The transverse-field Ising model on a polyhedron of 14 triangles and 1 quadrilateral, at Γ = 2

With Pauli matrices on 10 sites, H = C − Γ Σ Xᵢ and C = Σ J ZᵢZⱼ over 23 bonds:
J = −1 on the path 1–2–…–10, 1–4, 1–5, 1–9, 2–9, 2–10, 3–6, 3–10, 4–6, 5–7, 5–9, 6–8, 6–10, 7–9, 8–10
Bound the lowest energy E₀.

Bounds are rounded outwards (lower ones down, upper ones up), and the values g(b) are rounded down before they are summed. Errors come from the printed bounds.

C is least, −23, in 2 configurations, such as all up. So −23 − 10×2 = −43 ≤ E₀ ≤ −23. Give each site half of its bonds' energy, of size at most ½Σ|J|. Xᵢ anticommutes with that, so E₀ ≥ −6×√(2² + 2²) − 2×√(2² + 2.5²) − 2×√(2² + 3²) ≥ −30.585.

No off-diagonal element is positive, so E₀ ≥ min Hψ/ψ over configurations, for any ψ > 0 (Barta). Take ψ = r^(C/2) with r = 0.776. If flipping site i raises C by 2bᵢ, then Hψ/ψ = Σ g(bᵢ) with g(b) = −b/2 − 2×0.776ᵇ, which is at least −3.437 at b = 6, −3.063 at 5, −2.726 at 4, −2.435 at 3, −2.205 at 2, −2.052 at 1, −2 at 0, −2.078 at −1, −2.322 at −2, −2.781 at −3, −3.516 at −4, −4.608 at −5, −6.16 at −6. The worst configuration at each value of C:
C | configurations | down spins of the worst | Hψ/ψ
−23 | 2 | {} | 2g(6) + 2g(5) + 6g(4) ≥ −29.356
−15 | 12 | {1} | g(6) + g(5) + 4g(4) + g(3) + 2g(2) + g(−4) ≥ −27.765
−13 | 4 | {5} | g(5) + 5g(4) + 3g(2) + g(−5) ≥ −27.916
−11 | 14 | {6} | g(6) + 2g(4) + 2g(3) + 4g(2) + g(−6) ≥ −28.739
−9 | 16 | {1,5} | g(5) + 3g(4) + 3g(2) + g(0) + g(−2) + g(−3) ≥ −24.959
−7 | 54 | {1,3} | 4g(4) + 2g(3) + 2g(0) + 2g(−4) ≥ −26.806
−5 | 120 | {2,5} | 2g(4) + g(3) + 4g(2) + g(0) + g(−4) + g(−5) ≥ −26.831
−3 | 92 | {1,6} | g(4) + g(3) + 4g(2) + g(1) + g(0) + g(−4) + g(−6) ≥ −27.709
−1 | 144 | {1,3,5} | g(4) + g(3) + 3g(2) + g(0) + 2g(−2) + g(−3) + g(−4) ≥ −24.717
1 | 176 | {6,9} | 4g(2) + 2g(1) + 2g(0) + 2g(−6) ≥ −29.244
3 | 164 | {2,5,8} | 3g(2) + g(1) + 3g(0) + 2g(−4) + g(−5) ≥ −26.307
5 | 150 | {1,6,9} | g(2) + g(1) + 4g(0) + g(−1) + g(−2) + g(−4) + g(−6) ≥ −26.333
7 | 64 | {2,3,5,8} | 5g(0) + g(−1) + 2g(−2) + g(−4) + g(−5) ≥ −24.846
9 | 12 | {1,3,6,9} | 2g(0) + 2g(−1) + 4g(−2) + 2g(−4) ≥ −24.476
So Barta's bound is E₀ ≥ −29.356.

The eigenvector certifies −27.52460 ≤ E₀ ≤ −27.52459. It has mean X ≈ 0.46, and weight ≈ 0.57 on the 2 minima of C. Optimized Barta and Rayleigh bounds, with sizes counted after symmetry, and errors from that upper end relative to the 4.52459 that it gains below −23:
  log ψ ∝ C (1 parameter): −29.326 (40%) and −27.091 (9.6%)
  a weight per bond (8 parameters): −28.601 (24%) and −27.098 (9.4%)
  + ZᵢZⱼ at distance 2 (16 parameters, 0.1 s): −28.065 (12%) and −27.381 (3.2%)
  + any function of each bᵢ (27 parameters, 0.2 s): −27.603 (1.7%) and −27.5155 (0.20%)
Minimizing ⟨H⟩ subject only to ⟨O†O⟩ ≥ 0 needs no enumeration. It gives −28.032 (11%; 52 moments) with O spanned by 1 and single Paulis, −28.032 (11%; 147 moments) with bond ZZ too and −27.576 (1.1%; 1101 moments, 2 s) with all bond strings.

The two simple lower bounds at other fields, each retuned:
Γ | anticommutation ≥ | r | Barta ≥ | E₀ ≤
0.25 | −23.14 | 0.53 | −23.16 | −23.06
1 | −25.13 | 0.679 | −24.77 | −24.11
3 | −37.93 | 0.8342 | −36.17 | −33.61
10 | −102.69 | 0.9483 | −101.44 | −100.64